The critical coupling of a confined well in four dimensions

(a) A particle in four dimensions is kept in r < 1, with ψ = 0 at r = 1. It has H = p² − λv, with ħ = 1 and v = r²(1 − r²). Enclose the coupling λ₁ above which it has a negative level with angular momentum ℓ = 2.
(b) As in (a), with ℓ = 3.

Bounds are rounded outwards (lower ones down, upper ones up). Gaps and percentages come from the rounded numbers as printed.

(a) Writing ψ = r²Yf(r), with Y a spherical harmonic, makes f a radial function in 8 dimensions, with ∇²f = f″ + 7f′/r and weight r⁷. The wall sets f(1) = 0. Let G invert f ↦ −∇²f; here Grⁿ = (1 − rⁿ⁺²)/((n + 2)(n + 8)). Then 1/λ₁ is the top eigenvalue of the positive Birman–Schwinger operator K = Gv. The trace of K is (Gv)(0) = 1/40 − 1/72 = 1/90, so λ₁ ≥ 90.

For f > 0 and g = Kf, −∇²g = vf, so Barta's inequality and the Rayleigh quotient of g give inf f/g ≤ λ₁ ≤ ∫vfg/∫vg². Integrals use ∫rⁿ = 1/(n + 8) with the weight.

With f = 1 − r², vf = r² − 2r⁴ + r⁶ and g = (1/5040)h, where h = 31 − 126r⁴ + 140r⁶ − 45r⁸.
  (31 + 31r² − 95r⁴ + 45r⁶)(f/g − 149) = 421 − 4619r² + 14155r⁴ − 6705r⁶ = (r² − 1/5)²(611049/61 − 6705r²) + (88804/61)(r² − 88/745)² ≥ 0
  ∫vfh = 31/10 − 31/6 − 95/14 + 49/2 − 451/18 + 23/2 − 45/22 = 323/6930
  ∫vh² = 961/10 − 961/12 − 558 + 4123/4 + 2203/9 − 24183/10 + 3010 − 10885/6 + 1125/2 − 2025/28 = 1583/1260
So λ₁ ≥ 149 and λ₁ ≤ 5040·(323/6930)/(1583/1260) < 187.

So 149 ≤ λ₁ ≤ 187, a gap of 21% of λ₁ itself. Numerically (uncertified) λ₁ ≈ 184.5. On the same scale the lower bounds 90 and 149 miss it by 51% and 19%, and the upper by 1.4%.

(b) Writing ψ = r³Yf(r), with Y a spherical harmonic, makes f a radial function in 10 dimensions, with ∇²f = f″ + 9f′/r and weight r⁹. Let G invert f ↦ −∇²f; here Grⁿ = (1 − rⁿ⁺²)/((n + 2)(n + 10)). The trace of K is (Gv)(0) = 1/48 − 1/84 = 1/112, so λ₁ ≥ 112.

Integrals use ∫rⁿ = 1/(n + 10) with the weight.

With f = 1 − r², vf = r² − 2r⁴ + r⁶ and g = (1/2688)h, where h = 13 − 56r⁴ + 64r⁶ − 21r⁸.
  (13 + 13r² − 43r⁴ + 21r⁶)(f/g − 191) = 205 − 2483r² + 8213r⁴ − 4011r⁶ = (r² − 1/6)²(2003399/424 − 4011r²) + (912025/424)(r² − 1061/5730)² ≥ 0
  ∫vfh = 13/12 − 13/7 − 43/16 + 88/9 − 41/4 + 53/11 − 7/8 = 107/11088
  ∫vh² = 169/12 − 169/14 − 91 + 520/3 + 463/10 − 4879/11 + 1702/3 − 4568/13 + 447/4 − 147/10 = 493/5005
So λ₁ ≥ 191 and λ₁ ≤ 2688·(107/11088)/(493/5005) = 389480/1479 < 263.4.

So 191.0 ≤ λ₁ ≤ 263.4, a gap of 28% of λ₁ itself. Numerically (uncertified) λ₁ ≈ 257.02. On the same scale the lower bounds 112.0 and 191.0 miss it by 56% and 26%, and the upper by 2.5%.